Cutting planes from counting electrons and coupling spins: 6 electrons in 6 orbitals of Mn(CO)₂⁺ with its C4–O5 bond stretched to 1.85 Å

Mn(CO)₂⁺, bent to 120°, with its C4–O5 bond stretched from 1.15 to 1.85 Å. It lies in the xy plane. Bond lengths in Å: Mn–C4 1.91. We keep 6 electrons in 6 localized ROHF/def2-SVP orbitals of the quintet, and freeze the other 46. Filled in the mean field: 1 = π(Mn–C4). Half filled: 2 = dyz(Mn), 3 = dxz(Mn), 4 = dz²(Mn), 5 = d(Mn). Empty: 6 = π*(Mn–C4).

H = Σ h_pq E_pq + ½ Σ (pq|rs)(E_pq E_rs − δ_qr E_ps), where E_pq = a_p†a_q + b_p†b_q, and a and b annihilate up and down electrons. Our bounds are for this finite model, defined by these rounded integrals, with h_pq = h_qp, (pq|rs) = (qp|rs) = (rs|pq) and all others zero. Repulsion integrals under 4 were replaced by their mean field. All energies are in millihartree.
h11 = −3660, h22 = −4227, h33 = −4280, h44 = −4250, h55 = −4121, h66 = −2181, h14 = −53, h15 = −35, h16 = −803, h45 = −19, h46 = −17, h56 = 200
(11|11) = 574, (11|22) = 624, (11|33) = 630, (11|44) = 620, (11|55) = 628, (11|66) = 374, (22|22) = 810, (22|33) = 763, (22|44) = 771, (22|55) = 734, (22|66) = 353, (33|33) = 842, (33|44) = 796, (33|55) = 744, (33|66) = 348, (44|44) = 832, (44|55) = 732, (44|66) = 345, (55|55) = 775, (55|66) = 353, (66|66) = 509
(12|12) = 21, (13|13) = 25, (14|14) = 26, (15|15) = 15, (16|16) = 105, (23|23) = 32, (24|24) = 26, (25|25) = 29, (26|26) = 6, (34|34) = 20, (35|35) = 31, (36|36) = 6, (45|45) = 34, (46|46) = 7, (56|56) = 10
(11|14) = 10, (11|15) = 4, (11|16) = 125, (11|45) = 5, (11|46) = 4, (11|56) = −31, (22|15) = 9, (22|16) = 171, (22|45) = −6, (22|56) = −44, (33|14) = 18, (33|15) = 7, (33|16) = 178, (33|45) = 12, (33|46) = 8, (33|56) = −47, (44|14) = 11, (44|15) = 7, (44|16) = 174, (44|45) = 4, (44|46) = 4, (44|56) = −45, (55|14) = 14, (55|15) = 8, (55|16) = 175, (55|45) = 5, (55|46) = 6, (55|56) = −48, (66|15) = −11, (66|16) = −54, (66|23) = 4, (66|56) = 9
(12|24) = 7, (12|26) = 10, (12|35) = 11, (13|24) = −5, (13|25) = −12, (13|34) = −4, (13|36) = 12, (14|16) = 4, (14|23) = 8, (14|46) = 13, (15|16) = 7, (15|56) = 4, (16|45) = 4, (16|56) = −25, (23|45) = −12, (23|46) = 5, (24|25) = 6, (24|35) = 8, (25|34) = 4, (25|36) = −6, (26|35) = 5, (34|35) = −4

How far can a lower bound on the energy E of the lowest quintet be raised by linear inequalities that can be derived by hand, with no new matrix conditions? The variational 2-RDM (two-electron reduced density matrix) lower bound, or bootstrap, is a semidefinite program. Its unknowns are the one- and two-body moments (expectation values), and it minimizes ⟨H⟩ under conditions that the true state meets. The moments that it finds, the minimizer, need not be those of any state. They can be taken real, and averaged over spin rotations and the changes of orbitals' signs that leave H unchanged. For an open shell, averaging over rotations makes the program smaller but the bound weaker. We start with the sum rules ⟨N⟩ = 6, ⟨E_pq N⟩ = 6⟨E_pq⟩ and ⟨S²⟩ = 6, and with ⟨O†O⟩ ≥ 0 for every O that removes two electrons (the P condition), adds two (Q) or moves one (G). At each step we try several further conditions, and keep the cheapest that gains at least two thirds as much as the best.

For orbital 1, say, α1 = a1†a1, β1 = b1†b1, α1′ = 1 − α1, n1 = E11, m1 = 2 − n1, q1 = n1 − 1, S1 is its spin, and z1, s1 and d1 project on zero, single and double occupation. A configuration lists the number of electrons in each orbital. The upper bound comes from a trial state, here the lowest quintet eigenvector, at −14374.290. Its main configurations, with their weights rounded down, are 211110 83.1%, 111111 11.6%, 011112 3.8%, 111120 0.97%, 111102 0.23%, 011121 0.04%. Numbers are computed in floating point unless they are called proved. Proved bounds are rounded outwards. Unproved energies and gains can be off by 1 in their last digit, as we round them so that they add up. Working uses the printed numbers, an expectation value given without working uses the unrounded moments, and a 0 may be a small number rounded.

Step 1. P, Q and G give −14379.362, which leaves a gap of 5.072. We show a few of the moments, rounded, in units of 10⁻⁴. We mostly pick ones that differ a lot from the trial state's, or that a test below depends on.
moment | meaning | trial state | minimizer
n6 | electrons in π*(Mn–C4) | 1996 | 2157
z1 | π(Mn–C4) empty | 393 | 691
m1n6 | holes in π(Mn–C4) times electrons in π*(Mn–C4) | 2773 | 3519
S1·S5 | spin correlation of π(Mn–C4) and d(Mn) | 235 | 454
S1·S6 | spin correlation of π(Mn–C4) and π*(Mn–C4) | −37 | −248
E61 | an electron from π(Mn–C4) to π*(Mn–C4) | −1804 | −2003
E61² | a pair from π(Mn–C4) to π*(Mn–C4) | −3592 | −4147
Against the trial state, the minimizer changes the terms of H that move no electrons by +12.31. Among the others, it saves most on moving an electron from π(Mn–C4) to π*(Mn–C4) (−8.41), then a pair from π(Mn–C4) to π*(Mn–C4) (−5.83).

To find the numbered tests, we scan thousands of simple inequalities at the minimizer, and pick a few that it breaks, favouring short ones with a large estimated gain. For contrast, we sometimes add one that it meets.

(1) The spin of d(Mn) can couple to π(Mn–C4) only while that holds one electron, and S1·S5 is −¾ in a singlet and ¼ in a triplet. So S1·S5 ≤ ¼ s1.
⟨¼ s1 − S1·S5⟩ = ¼(1090) − 454 = −181.5, which is impossible. The trial state gives 87. Mixing in 181.5/268.5 ≈ 68% of the trial state would repair it, so alone it can close at most that much of the gap.

(2) X = m1 − n6, or 2 less the electrons in π(Mn–C4) and π*(Mn–C4), takes integer values, so X² ≥ X.
⟨X⟩ = ⟨m1 − n6⟩ = 2473 − 2157 = 316
⟨X²⟩ = ⟨m1 + n6 + 2 z1 + 2 d6 − 2 m1n6⟩ = 2473 + 2157 + 2(691) + 2(580) − 2(3519) = 134
⟨½X(X − 1)⟩ = ½(134) − ½(316) = −91, which is impossible. The trial state gives 28. So alone it can close at most 91/119 ≈ 76% of the gap.

(3) While π(Mn–C4) holds one electron, the other orbitals have spin 3/2 or 5/2, to make 2 in all. Then S1·S = ½(S² + S1² − (S − S1)²) is 3/2 or −1. So S1·S ≤ (3/2) s1.
⟨S1·S⟩ = ⟨¾ s1 + S1·S2 + S1·S3 + S1·S4 + S1·S5 + S1·S6⟩ = ¾(1090) + 430 + 379 + 350 + 454 + (−248) = 2182.5
⟨(3/2) s1 − S1·S⟩ = (3/2)(1090) − 2182.5 = −547.5, which is impossible. The trial state gives 44.

A condition's cost is its number of Lagrange multipliers: one for an equation or inequality, and r(r + 1)/2 for each spin block with r rows, which makes 2034 for P, Q and G. Its gain is the rise in the bound when we add it and solve again.
condition | cost | gain
(1) alone | 1 | 0.237
(2) alone | 1 | 0.095
(3) alone | 1 | 0.686
(3) for every choice of orbitals | 6 | 0.705
(2) for every choice of orbitals | 15 | 0.095
(1) for every choice of orbitals | 30 | 0.352
We keep (3) alone, and the gap falls to 4.386.

Step 2.
moment | meaning | trial state | minimizer
d6 | π*(Mn–C4) doubly occupied | 412 | 559
m1n6 | holes in π(Mn–C4) times electrons in π*(Mn–C4) | 2773 | 3298
S1·S6 | spin correlation of π(Mn–C4) and π*(Mn–C4) | −37 | −178
S5·S6 | spin correlation of d(Mn) and π*(Mn–C4) | −366 | −210
E61 | an electron from π(Mn–C4) to π*(Mn–C4) | −1804 | −1934

(4) X = α1′ + β1′ − α6 takes integer values, so X(X − 1) ≥ 0.
⟨½X(X − 1)⟩ = ⟨α6 + α1′β1′ − α1′α6 − β1′α6⟩ = 1070 + 497 − 884 − 765 = −82, which is impossible. The trial state gives 4.6.

(5) X = m1 − q5 − n6, or 3 less the electrons in π(Mn–C4), d(Mn) and π*(Mn–C4), takes integer values, so X² ≥ X.
⟨X⟩ = ⟨m1 − q5 − n6⟩ = 2477 − 90 − 2139 = 248
⟨X²⟩ = ⟨1 + m1 + n6 + 2 z1 − s5 + 2 d6 − 2 m1q5 − 2 m1n6 + 2 q5n6⟩ = 10000 + 2477 + 2139 + 2(497) − 9884 + 2(559) − 2(64) − 2(3298) + 2(−39) = 42
⟨½X(X − 1)⟩ = ½(42) − ½(248) = −103, which is impossible. The trial state gives 1.1.

(6) The spin of π*(Mn–C4) can't pair fully with dyz(Mn), dxz(Mn) and dz²(Mn) at once. They have spin j ≤ 3/2, and its product with a spin ½ is at least −(j + 1)/2. So S6·(S2 + S3 + S4) ≥ −(5/4) s6.
⟨(5/4) s6 + S2·S6 + S3·S6 + S4·S6⟩ = (5/4)(1022) + (−390) + (−498) + (−498) = −108.5, which is impossible. The trial state gives 145. So alone it can close at most 108.5/253.5 ≈ 43% of the gap.

condition | cost | gain
(4) alone | 1 | 0.270
(5) alone | 1 | 0.247
(6) alone | 1 | 0.044
(1) alone | 1 | 0.001
(4), (5) and (6) | 3 | 0.314
(5) for every choice of orbitals | 20 | 0.260
(4) for every choice of orbitals | 30 | 0.272
(1) for every choice of orbitals | 30 | 0.001
The last addition has cut the gain of (1) from 0.237 to 0.001. We keep (4) alone, and the gap falls to 4.116.

Step 3.
moment | meaning | trial state | minimizer
q2q4 | excess electrons in dyz(Mn) times excess electrons in dz²(Mn) | 0 | −21
S1·S6 | spin correlation of π(Mn–C4) and π*(Mn–C4) | −37 | −140
S5·S6 | spin correlation of d(Mn) and π*(Mn–C4) | −366 | −202
E61 | an electron from π(Mn–C4) to π*(Mn–C4) | −1804 | −1885
E65² | a pair from d(Mn) to π*(Mn–C4) | −96 | −153

(7) W = 8 S4·S6 + 5 S3·S6 vanishes unless π*(Mn–C4) has an unpaired electron. If only orbital 4 has one too, W ≥ −6, and if only 3 has, W ≥ −15/4. If both have, W is 13/4 in the quartet and −27/4 or ¼ in the doublets. So W ≥ −(27/4) s6.
⟨(27/4) s6 + 8 S4·S6 + 5 S3·S6⟩ = (27/4)(1074) + 8(−492) + 5(−464) = 993.5, so it holds. The trial state gives 2036.

(8) An orbital that is empty or doubly occupied acts as a spin ½ (Anderson's pseudospin), which adding a pair flips. W = ¼[(n5 − 1)(n6 − 1) − (E56² + E65²)] is a product of the pseudospins of d(Mn) and π*(Mn–C4). It is ¼ or −¾ if neither is singly occupied, and otherwise 0. So W ≤ ¼(1 − s5).
⟨¼(1 − s5) − W⟩ = ⟨¼ + ¼ q5 − ¼ s5 − ¼ q5n6 + ½ E65²⟩ = 2500 + ¼(71) − ¼(9893) − ¼(1) + ½(−153) ≈ −32, which is impossible. The trial state gives 14.5. So alone it can close at most 32/46.5 ≈ 69% of the gap.

(9) X = q2 + q3 + 2 q4 takes integer values, so X² ≥ X.
⟨X⟩ = ⟨q2 + q3 + 2 q4⟩ = 58 + 12 + 2(7) = 84
⟨X²⟩ = ⟨6 − s2 − s3 − 4 s4 + 2 q2q3 + 4 q2q4 + 4 q3q4⟩ = 60000 − 9938 − 9974 − 4(9979) + 2(−10) + 4(−21) + 4(−11) = 24
⟨½X(X − 1)⟩ = ½(24) − ½(84) = −30, which is impossible. The trial state gives 7. So alone it can close at most 30/37 ≈ 81% of the gap.

A triangle inequality says that the probabilities of an occupation pattern on three spin orbitals and of its opposite have a nonnegative sum.
condition | cost | gain
(8) alone | 1 | 0.049
(9) alone | 1 | 0.024
(5) alone | 1 | 0.044
(8) and (9) | 2 | 0.071
(5) for every choice of orbitals | 20 | 0.044
(8) for every choice of orbitals | 30 | 0.076
(9) for every choice of orbitals | 60 | 0.025
(7) for every choice of orbitals | 120 | 0.000
all triangle inequalities | 440 | 0.004
We keep (8) and (9), and the gap falls to 4.045.

In one more step we solve with 4 conditions, but the one that we would keep narrows the gap by under 1%. We stop without it.

Erdahl's T1 condition is ⟨O†O + OO†⟩ ≥ 0 for any sum O of products of three annihilators. The three-body terms cancel. T2 is like T1, but for products of a creator followed by two annihilators. T2′ extends T2 by letting each of its two squares add its own single annihilators, on any of the same orbitals, to O.
These three additions cost 4, and close 20% of the gap. Leaving out each addition in turn would lose 0.945, 0.120 and 0.071. For comparison, P, Q and G would leave 0.077 with all of T1 at a cost of 2695, or 0.002 with all of T2′ at a cost of 30201. On top of all of T2′, our inequalities would add next to nothing.

For the member of the multiplet with Sz = S, which S₊ annihilates, instead of the average over rotations, P, Q and G alone would cost 5772 and leave an energy gap of 0.000.

For the conditions that we kept, the Lagrange multipliers write H as a constant plus terms with nonnegative expectation values (a sum-of-squares certificate, too long to print). Rounding them and the trial state, checking in exact arithmetic and rounding the result outwards proves −14378.335 ≤ E ≤ −14374.289.
Evaluating the certificate in the trial state shows where the remaining gap is, rounded so as to add up: 0.617 in P, 0.269 in Q, 2.940 in G, 0.145 in (3), 0.027 in (4) and 0.047 in (8) and (9).